Anticommutators of three-fermion operators for the Hubbard model on a graph of five sites and five bonds

The number of electrons is free. H is the hopping below for each spin, plus U(n↑ − ½)(n↓ − ½) on each site. Enclose the lowest eigenvalue E₀ for
  (a) the hopping (−3c₁†c₂ − 2c₁†c₃ − 2c₂†c₃ − c₃†c₄ − c₄†c₅ + h.c.), with U = 24, 24, 24, 32, 24 site by site
  (b) the hopping (−3c₁†c₂ − 2c₁†c₃ − 2c₂†c₃ − 3c₃†c₄ − 3c₄†c₅ + h.c.), with U = 16
  (c) the hopping (−2c₁†c₂ − c₁†c₃ − c₂†c₃ − c₃†c₄ − 2c₄†c₅ + h.c.), with U = 8, 8, 16, 16, 8 site by site
  (d) the hopping (−3c₁†c₂ − c₁†c₃ − c₂†c₃ − 2c₃†c₄ − 2c₄†c₅ + h.c.), with U = 8

Bounds are rounded outwards (lower ones down, upper ones up). Percentages come from the rounded numbers as printed.

(a) For the annihilator χ of one site and spin, let ζ = 2n − 1 for the opposite spin there. Let η be (U/8)ζχ plus each neighbour's annihilator times a share of that bond's hopping. Then η†η + ηη† is the number r², the sum of the squared coefficients. With A = rχ + η and B = rχ − η, A†A + BB† = 2r(r + K), where K is the site's shares of the bonds plus half its interaction. So K ≥ −r. Take
  at c₁, η = 3ζc₁ − (3/2)c₂ − c₃, r² = 9 + 9/4 + 1 = 49/4
  at c₂, η = 3ζc₂ − (3/2)c₁ − c₃, r² = 9 + 9/4 + 1 = 49/4
  at c₃, η = 3ζc₃ − c₁ − c₂ − (1/2)c₄, r² = 9 + 1 + 1 + 1/4 = 45/4
  at c₄, η = 4ζc₄ − (1/2)c₃ − (1/2)c₅, r² = 16 + 1/4 + 1/4 = 33/2
  at c₅, η = 3ζc₅ − (1/2)c₄, r² = 9 + 1/4 = 37/4
Each bond's two shares add up to its hopping, so H is the sum of the K over sites and spins, and E₀ ≥ −2(7/2 + 7/2 + 3√5/2 + √66/2 + √37/2) = −14 − 3√5 − √37 − √66 ≥ −34.9151.

For an upper bound, use a product of dimers, between which hopping has mean 0. A dimer with hopping t and repulsions U and U′ has the ground-state energy −√(4t² + (U + U′)²/16), and a lone electron has −U/4. Take the dimers 1–2 and 3–4, and one electron on each remaining site. Then E₀ ≤ −√(36 + 144) − √(4 + 196) − 6 = −6 − 10√2 − 6√5 ≤ −33.5585.

Hence −34.9151 ≤ E₀ ≤ −33.5585, a gap of 87% of the trial energy's depth below the level of separate atoms (at −32). Numerically (uncertified) E₀ ≈ −33.9613, so the lower bound has 70% of the slack.

(b) Take
  at c₁, η = 2ζc₁ − (3/2)c₂ − c₃, r² = 4 + 9/4 + 1 = 29/4
  at c₂, η = 2ζc₂ − (3/2)c₁ − c₃, r² = 4 + 9/4 + 1 = 29/4
  at c₃, η = 2ζc₃ − c₁ − c₂ − (3/2)c₄, r² = 4 + 1 + 1 + 9/4 = 33/4
  at c₄, η = 2ζc₄ − (3/2)c₃ − (3/2)c₅, r² = 4 + 9/4 + 9/4 = 17/2
  at c₅, η = 2ζc₅ − (3/2)c₄, r² = 4 + 9/4 = 25/4
So E₀ ≥ −2(√29/2 + √29/2 + √33/2 + √34/2 + 5/2) = −5 − 2√29 − √33 − √34 ≥ −27.3459.

Take the dimers 1–2 and 4–5, and one electron on each remaining site. Then E₀ ≤ −√(36 + 64) − √(36 + 64) − 4 = −24.

Hence −27.3459 ≤ E₀ ≤ −24, a gap of 84% of the trial energy's depth below the level of separate atoms (at −20). Numerically E₀ ≈ −25.4945, so the lower bound has 55% of the slack.

(c) Take
  at c₁, η = ζc₁ − c₂ − (1/2)c₃, r² = 1 + 1 + 1/4 = 9/4
  at c₂, η = ζc₂ − c₁ − (1/2)c₃, r² = 1 + 1 + 1/4 = 9/4
  at c₃, η = 2ζc₃ − (1/2)c₁ − (1/2)c₂ − (1/2)c₄, r² = 4 + 1/4 + 1/4 + 1/4 = 19/4
  at c₄, η = 2ζc₄ − (1/2)c₃ − (3/2)c₅, r² = 4 + 1/4 + 9/4 = 13/2
  at c₅, η = ζc₅ − (1/2)c₄, r² = 1 + 1/4 = 5/4
So E₀ ≥ −2(3/2 + 3/2 + √19/2 + √26/2 + √5/2) = −6 − √5 − √19 − √26 ≥ −17.6940.

Take the dimers 1–2 and 4–5, and one electron on each remaining site. Then E₀ ≤ −√(16 + 16) − √(16 + 36) − 4 = −4 − 4√2 − 2√13 ≤ −16.8679.

Hence −17.6940 ≤ E₀ ≤ −16.8679, a gap of 29% of the trial energy's depth below the level of separate atoms (at −14). Numerically E₀ ≈ −17.1071, so the lower bound has 71% of the slack.

(d) Take
  at c₁, η = ζc₁ − (3/2)c₂ − (1/2)c₃, r² = 1 + 9/4 + 1/4 = 7/2
  at c₂, η = ζc₂ − (3/2)c₁ − (1/2)c₃, r² = 1 + 9/4 + 1/4 = 7/2
  at c₃, η = ζc₃ − (1/2)c₁ − (1/2)c₂ − c₄, r² = 1 + 1/4 + 1/4 + 1 = 5/2
  at c₄, η = ζc₄ − c₃ − c₅, r² = 1 + 1 + 1 = 3
  at c₅, η = ζc₅ − c₄, r² = 1 + 1 = 2
So E₀ ≥ −2(√14/2 + √14/2 + √10/2 + √3 + √2) = −2√2 − 2√3 − √10 − 2√14 ≥ −16.9382.

Take the dimers 1–2 and 3–4, and one electron on each remaining site. Then E₀ ≤ −√(36 + 16) − √(16 + 16) − 2 = −2 − 4√2 − 2√13 ≤ −14.8679.

Hence −16.9382 ≤ E₀ ≤ −14.8679, a gap of 43% of the trial energy's depth below the level of separate atoms (at −10). Numerically E₀ ≈ −15.9190, so the upper bound has 51% of the slack.